Boundary terms in a cluster bound for the t–J–V model on a chain with triangles, four-rings and four sites per cell at n = 1/4

Spin-½ electrons move on an infinite one-dimensional lattice with sites A, B, C and D in each cell, and the operators c are projected so that no site is doubly occupied. Each cell's bonds, with the far end's cell offset in brackets, are of five types:
  α: A–B, B–C
  β: A–C
  γ: A–D, C–D
  δ: B–D
  ζ: B–A(1), C–B(1)
Coordination numbers are 4 for A and C, 5 for B, and 3 for D.

  H = Σ_bonds [−t T_ij + V n_i n_j + J(S_i·S_j − (1/4) n_i n_j)],

with T_ij = Σ_σ (c†_iσ c_jσ + h.c.), n_i = n_i↑ + n_i↓ and S_i the spin at i. Here t = −1, V = 2 and J = 1. There are n = 1/4 electrons per site, or 1 per cell, and e is the ground-state energy per site.

Take the cluster A0 B0 C0 D0 A1 B1 D1, with sites numbered 1 to 7 in that order. Sites are named by position, so B1 is site B of cell 1. Which equalities between the means of equivalent operators raise its lower bound on e most, starting from equal weights?

Bounds are rounded outwards (lower ones down, upper ones up). Gaps and percentages come from the printed numbers.

Averaging a ground state over the lattice's symmetries keeps its energy and gives equivalent terms equal means. The equivalent sites are A ~ C. So if a cluster operator h has the same total coefficient, for each type of term, as one cell of H − μ Σ n_i, then 4e − μ = ⟨h⟩, which is at least the lowest level λ of h over all sectors of particle number and Sᶻ. Each bound has its own best μ, and a cluster's means refer to a mixture of the lowest states of h with the right density. The cluster has the bonds α 12 23 56, β 13, γ 14 34 57, δ 24 67, ζ 25 36. Equal weights give
  h = (2/3)(T_12 + T_14 + T_23 + T_34 + T_56 + T_57) + (T_13 + T_25 + T_36) + 0.5(T_24 + T_67) + (2/3)(S_1·S_2 + S_1·S_4 + S_2·S_3 + S_3·S_4 + S_5·S_6 + S_5·S_7) + (7/6)(n_1 n_2 + n_1 n_4 + n_2 n_3 + n_3 n_4 + n_5 n_6 + n_5 n_7) + (S_1·S_3 + S_2·S_5 + S_3·S_6) + 1.75(n_1 n_3 + n_2 n_5 + n_3 n_6) + 0.5(S_2·S_4 + S_6·S_7) + 0.875(n_2 n_4 + n_6 n_7) − μ[(2/3)(n_1 + n_3 + n_5) + 0.5(n_2 + n_4 + n_6 + n_7)],
and e ≥ −0.5639 at μ ≈ −1.36. The largest sector has 210 states. Some of the means that should agree are (uncertified)
  T_12 −0.007, T_23 −0.243, T_56 −0.259;
  S_1·S_2 −0.019, S_2·S_3 −0.084, S_5·S_6 −0.060;
  n_1 n_2 0.026, n_2 n_3 0.112, n_5 n_6 0.080;
  T_14 0.077, T_34 −0.121, T_57 −0.302;
  T_24 −0.122, T_67 −0.046;
  T_25 −0.690, T_36 −0.718;
  n_1 0.099, n_3 0.427, n_5 0.369;
  n_2 0.354, n_6 0.334;
  n_4 0.030, n_7 0.090.

Upper bounds come from trial states. Uncorrelated sites, filled at random, have energy 0.21875. A Fermi sea with one fixed spin direction on each site (a net spin of 0.12 per site) gives e ≤ −0.3789. Matrix-product states of bond dimension 16, 40 and 100 give e ≤ −0.4206, −0.4231 and −0.4234. A gap is the distance from a lower bound to −0.4234, relative to the energy 0.21875 + 0.4234 ≈ 0.6422 gained over the uncorrelated sites.

If operators F and G are equivalent in the lattice, a multiple of F − G may be added to h, and the best one forces ⟨F⟩ = ⟨G⟩. For the five types of operator whose means disagree most, among simple ones on up to three orbitals, imposing just the most violated relation gives
  T_14 − T_57, with mean 0.379: e ≥ −0.5507;
  n_3 − n_1, with mean 0.328: e ≥ −0.5424;
  T_12 − T_56, with mean 0.252: e ≥ −0.5598;
  T_27 − T_46, with mean 0.189: e ≥ −0.5605;
  n_5 T_34 − n_3 T_57, with mean 0.116: e ≥ −0.5606.
Each step below makes such trials and keeps the best, reoptimizing all coefficients. An arrow is a translation, and ~ another symmetry.
step | F | G | their sites | ⟨F⟩, ⟨G⟩ before | both after | lower bound | its rise as a share of the starting gap
1 | n_3 | n_1 | C0 ~ A0 | 0.427, 0.099 | 0.274 | −0.5424 | 15%
2 | T_27 | T_46 | B0 D1 ~ D0 B1 | 0.275, −0.093 | 0.139 | −0.5299 | 8.9%
3 | T_23 | T_56 | B0 C0 ~ A1 B1 | −0.166, −0.393 | −0.179 | −0.5257 | 3.0%
4 | T_24 | T_67 | B0 D0 → B1 D1 | −0.054, −0.234 | −0.145 | −0.5231 | 1.9%
5 | T_36 | T_25 | C0 B1 ~ B0 A1 | −0.545, −0.710 | −0.608 | −0.5207 | 1.7%
6 | n_5 T_34 | n_3 T_57 | A1 C0 D0 ~ C0 A1 D1 | −0.018, −0.052 | −0.038 | −0.5197 | 0.7%
7 | n_4 | n_7 | D0 → D1 | 0.087, 0.054 | 0.068 | −0.5189 | 0.6%
8 | T_14 | T_57 | A0 D0 → A1 D1 | 0.057, −0.161 | −0.056 | −0.5158 | 2.2%
9 | T_12 | T_56 | A0 B0 → A1 B1 | 0.016, −0.257 | −0.201 | −0.5098 | 4.3%
10 | T_34 | T_14 | C0 D0 ~ A0 D0 | 0.001, −0.056 | −0.013 | −0.5070 | 2.0%
11 | n_6 T_25 | n_2 T_36 | B1 B0 A1 ~ B0 C0 B1 | −0.184, −0.265 | −0.241 | −0.5033 | 2.6%
12 | n_3 T_45 | n_5 T_37 | C0 D0 A1 ~ A1 C0 D1 | 0.061, 0.027 | 0.048 | −0.5020 | 0.9%

Steps 2, 6, 11 and 12 bring in operators that h did not contain. Rounded to three decimals, the final certificate, at μ = −1.313, adds to h
  0.66(n_3 − n_1) − 0.118(T_27 − T_46) + 0.241(T_23 − T_56) + 0.527(T_24 − T_67) + 0.177(T_36 − T_25) − 0.038(n_5 T_34 − n_3 T_57) + 0.716(n_4 − n_7) + 0.819(T_14 − T_57) + 0.188(T_12 − T_56) + 0.497(T_34 − T_14) + 0.349(n_6 T_25 − n_2 T_36) + 0.319(n_3 T_45 − n_5 T_37).
With 0, 1, 2, … electrons the lowest levels are about 0.00, −0.695, −0.695, −0.38, 0.88, 4.03, 9.12, 16.95. The proved minimum gives e ≥ [−0.6950 − 1.313]/4 = −0.5020.

Optimizing the weights of H's terms imposes 22 relations and gives −0.5002. Whole families, with S_ij = ½ c†_i σ c_j + h.c. (σ being the Pauli matrices), add to that:
family | more relations | lower bound | share of that gap closed
+ n_k T_ij | 35 | −0.4972 | 3.9%
+ S_k·S_ij | 35 | −0.4975 | 3.5%
+ T_ij | 2 | −0.4987 | 2.0%
+ n_i n_j | 2 | −0.5001 | 0.1%
+ S_i·S_j | 2 | −0.5001 | 0.1%
+ the families on up to two orbitals together | 6 | −0.4987 | 2.0%
+ the families on up to three orbitals together | 122 | −0.4964 | 4.9%
The single families' largest mismatches at the optimized weights are n_2 T_46 0.014 against n_6 T_27 −0.030; S_6·S_27 0.023 against S_2·S_46 −0.010; T_46 0.016 against T_27 −0.007; n_2 n_7 0.030 against n_4 n_6 0.026; S_4·S_6 −0.019 against S_2·S_7 −0.022.
The families n_k n_i n_j and n_k S_i·S_j, with 46 relations in all, gain next to nothing alone and have no row. The last row took 0.7 s from a warm start, and the twelve chosen relations reach 92% of its gain over their starting point.

The gap 0.0730 of the best bound splits among the terms of H by the difference of their uncertified means:
term | coefficient per site | mean in the bound | in the best trial state | part of the gap
T_ij on α bonds | 0.5 | −0.228 | −0.209 | 0.010
n_i n_j on α bonds | 0.875 | 0.074 | 0.069 | −0.004
T_ij on β bonds | 0.25 | −0.307 | −0.093 | 0.054
n_i n_j on β bonds | 0.4375 | 0.021 | 0.025 | 0.002
T_ij on γ bonds | 0.5 | 0.009 | −0.037 | −0.023
S_i·S_j on γ bonds | 0.5 | −0.008 | −0.004 | 0.002
T_ij on δ bonds | 0.25 | −0.206 | −0.285 | −0.020
n_i n_j on δ bonds | 0.4375 | 0.001 | 0.011 | 0.004
T_ij on ζ bonds | 0.5 | −0.643 | −0.559 | 0.042
S_i·S_j on ζ bonds | 0.5 | −0.001 | −0.008 | −0.004
n_i n_j on ζ bonds | 0.875 | 0.001 | 0.015 | 0.012
Four smaller terms, not listed, make up −0.002.

Result: −0.4964 ≤ e ≤ −0.4234, a gap of 11%. The lower bound comes from adding the families on up to three orbitals together, by a separate certificate that is not shown. The best mean-field energy found, −0.3789, is too high by 0.0445 to 0.1175.